Exactly solvable pieces for the spin-2 Heisenberg model on a five-coordinated tetragonal net, J = (1, 3/4, 1/2)

Spins 2 sit on an infinite five-coordinated tetragonal net. Its 3D cell has eight sites (A1 to A8), and A4(0,0,−1) is A4 shifted by (0,0,−1) cells. Each cell's 20 bonds form three symmetry classes:
class 1, J₁ = 1: A1–A2, A1–A4(0,0,−1), A2–A6(0,−1,1), A3–A5(0,0,−1), A3–A7, A4–A6(0,−1,0), A5–A8, A7–A8(0,0,1) (making chains)
class 2, J₂ = 3/4: A1–A3, A1–A8(1,0,0), A2–A5(1,0,0), A2–A7(1,−1,0), A3–A6, A4–A5, A4–A7(0,−1,0), A6–A8(1,0,0) (making squares)
class 3, J₃ = 1/2: A1–A6(0,−1,0), A2–A4, A3–A8, A5–A7 (making dimers)
H = Σ J Sᵢ·Sⱼ counts each bond once, with ħ = 1. Bound the ground-state energy per site, e.

Decimal bounds are rounded outwards (lower ones down, upper ones up). Gaps and percentages come from the printed numbers.

Let cₖ be the mean of ⟨S·S⟩ over class k. The classes have 1, 1 and 1/2 bonds per site, so e = c₁ + (3/4)c₂ + (1/4)c₃. An operator inequality on a small piece, averaged over its symmetry copies, constrains c₁, c₂ and c₃ in any state. Minimizing e under such constraints gives a lower bound. A piece's sites are numbered as listed, and a sum of spins shares its letter with its quantum number.

Single bonds allow −6 ≤ c₁, c₂, c₃ ≤ 4, so e ≥ −12, with the optimum c = (−6, −6, −6).

Stars.
(a) On the four-arm star {A1, A2, A3, A4(0,0,−1), A8(1,0,0)}, K = S₂+S₃+S₄+S₅ and T = S₁+K give S₁·K = (1/2)T(T+1) − (1/2)K(K+1) − 3, with minimum −18 at (K, T) = (8, 6) (next −16 at (7, 5), then −14 at (6, 4)). Its bonds 1–2, 1–4 (class 1) and 1–3, 1–5 (class 2) give 2c₁ + 2c₂ ≥ −18, which the last optimum's −24 violates.
(b) The four-arm star {A1, A2, A3, A4(0,0,−1), A6(0,−1,0)} has the levels of (a). Its bonds 1–2, 1–4 (class 1), 1–3 (class 2) and 1–5 (class 3) give 2c₁ + c₂ + c₃ ≥ −18, which the last optimum's −24 violates.
By (a) and (b), e = (1/4)(2c₁ + 2c₂) + (1/4)(2c₁ + c₂ + c₃) ≥ −9/2 − 9/2 = −9, now at c = (−5, −4, −4).

Complete multipartite pieces.
(c) On the square {A1, A4, A2, A6(0,−1,0)} (opposite corners first), K = S₁+S₂, L = S₃+S₄ and T = K+L give K·L = (1/2)T(T+1) − (1/2)L(L+1) − (1/2)K(K+1), with minimum −20 at (K, L, T) = (4, 4, 0) (next −19 at (4, 4, 1)). Its bonds 1–3, 2–4 (class 1) and 1–4, 2–3 (class 3) give 2c₁ + 2c₃ ≥ −20, which the last optimum's −18 satisfies.
They gain nothing, as c = (−5, −4, −4) still satisfies all 3 inequalities kept for these pieces. The others are 4c₂ ≥ −20, from equal weights on the square {A1, A6, A3, A8(1,0,0)} (opposite corners first); and 2c₁ + 2c₂ ≥ −20, from equal weights on the square {A1, A5(1,0,0), A2, A8(1,0,0)} (opposite corners first).

Trial states give upper bounds.
Put A2, A3 and A5 down and A1, A4, A6, A7 and A8 up, reversing with each step along the first, second or third axis. Then 8 of 8, 8 of 8 and 4 of 4 bonds are antiparallel, so c = (−4, −4, −4) and e ≤ −8.
On each antiparallel bond, with i up and j down, now apply exp(−2iθ SˣᵢSʸⱼ), and write s = sin θ, u = cos θ. These gates commute, and a partner of spin S shortens a site's mean spin by u^(2S). Summing 2S over a site's partners gives m = 20. With g = uᵐ⁻¹, a gated bond's ⟨S·S⟩ is multiplied by gᵢgⱼ + s(gᵢ + gⱼ):
  c₁ = −4u³⁸ − 8su¹⁹
  c₂ = −4u³⁸ − 8su¹⁹
  c₃ = −4u³⁸ − 8su¹⁹
At s = 0.05, c ≈ (−4.2048, −4.2048, −4.2048) and e ≤ −8.4096.

Each row keeps the pieces above it, except in the last column. Gaps run from the exact fractions above to the −8.4096 of the gated state, relative to its magnitude.
pieces added | inequalities kept for these pieces (the strongest for each left side) | e ≥ | gap | e ≥ from these and single bonds
single bonds | 6 | −12.0000 | 43% | −12.0000
stars | 13 | −9.0000 | 7.0% | −9.0000
complete multipartite pieces | 3 | −9.0000 | 7.0% | −10.0000
The last column also rests on:
  for complete multipartite pieces, e = (1/8)(2c₁ + 2c₃) + (3/8)(2c₁ + 2c₂) ≥ −5/2 − 15/2 = −10
Of the inequalities kept in all rows together, eleven aren't printed above, as no bound in the table needs them.

So −9.0000 ≤ e ≤ −8.4096. The gated state leaves slack 1.1808 in (a) and 1.1808 in (b). Multiplied by 1/4 and 1/4, that is 50% and 50% of the gap of 0.5904. With e ≤ −8.4096, single bonds and the lettered inequalities force c₁ ≤ −2.409; c₂ ≤ −1.879; c₃ ≤ −0.638.

Varying J₂ alone also uses:
  2c₁ ≥ −10, from equal weights on the two-arm star {A1, A2, A4(0,0,−1)}
  2c₁ + c₃ ≥ −14, from equal weights on the three-arm star {A1, A2, A4(0,0,−1), A6(0,−1,0)}
  2c₂ + c₃ ≥ −14, from equal weights on the three-arm star {A1, A3, A6(0,−1,0), A8(1,0,0)}
  c₁ + 2c₂ ≥ −14, from equal weights on the three-arm star {A1, A2, A3, A8(1,0,0)}
  2c₁ + 2c₂ + c₃ ≥ −22, from equal weights on the five-arm star {A1, A2, A3, A4(0,0,−1), A6(0,−1,0), A8(1,0,0)}
The bound is then a broken line:
J₂ | optimal c | e ≥
0 to 1 | (−5, −4, −4) | −6 − 4J₂
1 to 2 | (−4, −5, −4) | −5 − 5J₂